The number of promoted electrons in H₂NB from density matrices under an energy cap

H₂NB is planar (yz), with N–B in that order along the twofold axis z. It has N–H = 1.02 Å, N–B = 1.38 Å and ∠HNB = 123°. Ĥ is the Coulomb Hamiltonian of 8 electrons (6 more are frozen) in 8 orbitals: 4a₁² 1b₂² 1b₁² 5a₁² of Hartree–Fock (RHF) in cc-pVDZ, and the lowest 4 of the 5 virtual combinations closest to the STO-3G space. Its rounded integrals define a finite-basis problem, not the continuum one. Energies are in mEh, with totals counted from E(RHF) = −80.249 Eh. The Fock levels are 4a₁ −715 (60% on N), 1b₂ −698 (58% on N), 1b₁ −466 (85% on N), 5a₁ −332 (94% on B), 2b₂ 212 (91% on B), 2b₁ 283 (85% on B), 6a₁ 510 (55% on H) and 3b₂ 636 (52% on H). Percentages are uncertified weights of orbitals on sets of like atoms and, below, of vectors in excitations i → a of the RHF determinant (only the largest are listed).

ψ is the lowest of 480 ¹A₁ states (in C₂v), and A is the number of promoted electrons, the total occupation of the orbitals that RHF leaves empty. Operators are projected on these states. Enclose ⟨A⟩ in ψ by semidefinite programs over the 337 elements of the one- and two-electron density matrices, given the electron number N, the spin S and an upper bound U on the energy. Bounds are rounded outwards. Widths are taken from the printed bounds; other table entries, intermediate steps and diagnostics use unrounded values.

The one-electron matrix of A has the rounded eigenvalues 0 (×4), 1 (×4). Filling the unrounded ones from either end with 4 pairs gives A₋ = 0 ≤ A ≤ A₊ = 8. Every state has ⟨O†O⟩ ≥ 0 for O ~ aa (D), a†a† (Q) and a†a (G), and ⟨O†O + OO†⟩ ≥ 0 for aaa (T1) and a†aa (T2). For O ~ a†a that keep its spin and spatial symmetry, the eigenstate ψ also obeys 7 Brillouin equations ⟨[Ĥ, O]⟩ = 0 (B) and, being the lowest, stability, ⟨[O†, [Ĥ, O]]⟩ ≥ 0 (St). So ⟨A⟩ lies between the extremes of A over all density matrices that pass these tests and have ⟨Ĥ⟩ ≤ U; no gap is needed. With U = −52.27, from full CI, verified dual solutions give these intervals, whose widths are in units of 0.106, the distance from RHF's 0 to the uncertified true 0.106:
conditions | largest block | seconds | energy ≥ | ⟨A⟩ | width
D and occupations ≤ 2 | 15 | 0.56 | −1816 | [A₋, 5.84] | 55
DQ | 15 | 0.51 | −504 | [0.00, 4.24] | 40
DQG | 22 | 1.3 | −66 | [0.03, 0.34] | 2.9
DQG + B | 22 | 1.3 | −66 | [0.03, 0.34] | 2.9
DQG + T1 + T2 | 144 | 30 | −52.58 | [0.090, 0.128] | 0.36
DQG + T1 + T2 + B | 144 | 26 | −52.58 | [0.090, 0.127] | 0.35

B removes under 3% of the DQG width. It cannot raise the energy bound, since the relaxed set is closed under orbital rotations. T1 and T2 take the distance from that bound to U from 13.73 to 0.31, for which a square-root law predicts a width of 0.31×√(0.31/13.73) ≈ 0.047; it is 0.038. Keeping occupations between 0 and 2, DQG + B gives [0.03, 0.41] without D, [0.03, 0.41] without Q and [0.00, 4.23] without G.

On states of this N and S, with the squares O†O sorted by O's spin, the DQG certificates read, with rounded multipliers, A − 0.03 ⪰ 0.00254(U − Ĥ) + squares, whose mean in ψ includes 32% from singlet Q, 28% from singlet G and 20% from triplet G; and 0.34 − A ⪰ 0.00868(U − Ĥ) + squares, whose mean in ψ includes 43% from singlet G, 22% from singlet Q and 17% from singlet D. DQG's extreme one-electron density matrices (uncertified) differ most in:
element | of A | at the minimum | in ψ | at the maximum
5a₁ | 0 | 1.987 | 1.940 | 1.790
2b₂ | 1 | 0.010 | 0.045 | 0.181
2b₁ | 1 | 0.012 | 0.034 | 0.090
5a₁–6a₁ | 0 | 0.015 | 0.032 | 0.074
The minimum has |⟨[Ĥ, O]⟩| = 13 for the rotation of 1b₁ into 2b₁, and a violated doublet T2 condition, led by a†(5a₁) a(5a₁) a(2b₁). The maximum has |⟨[Ĥ, O]⟩| = 17 for the rotation of 5a₁ into 6a₁, and a violated doublet T2 condition, led by a†(1b₁) a(1b₁) a(2b₁).

Looser caps give these intervals, beside the extremes over genuine states under the same cap:
cap U | all ¹A₁ states (uncertified) | DQG | DQG + B | DQG + B + St
none | – | [A₋, A₊] | [A₋, 7.50] | [A₋, 5.26]
0 (RHF) | [0.00, 0.52] | [A₋, 0.69] | [A₋, 0.68] | [A₋, 0.68]
−50.2 (CISD) | [0.065, 0.160] | [0.03, 0.36] | [0.03, 0.36] | [0.03, 0.36]
−52.27 (full CI) | [0.1038, 0.1083] | [0.03, 0.34] | [0.03, 0.34] | [0.03, 0.34]

With no cap, B and St leave 66% of DQG's interval, and B alone 94%. Every other configuration has A ≥ 1, so the RHF determinant has a weight of at least 0.873 in ψ.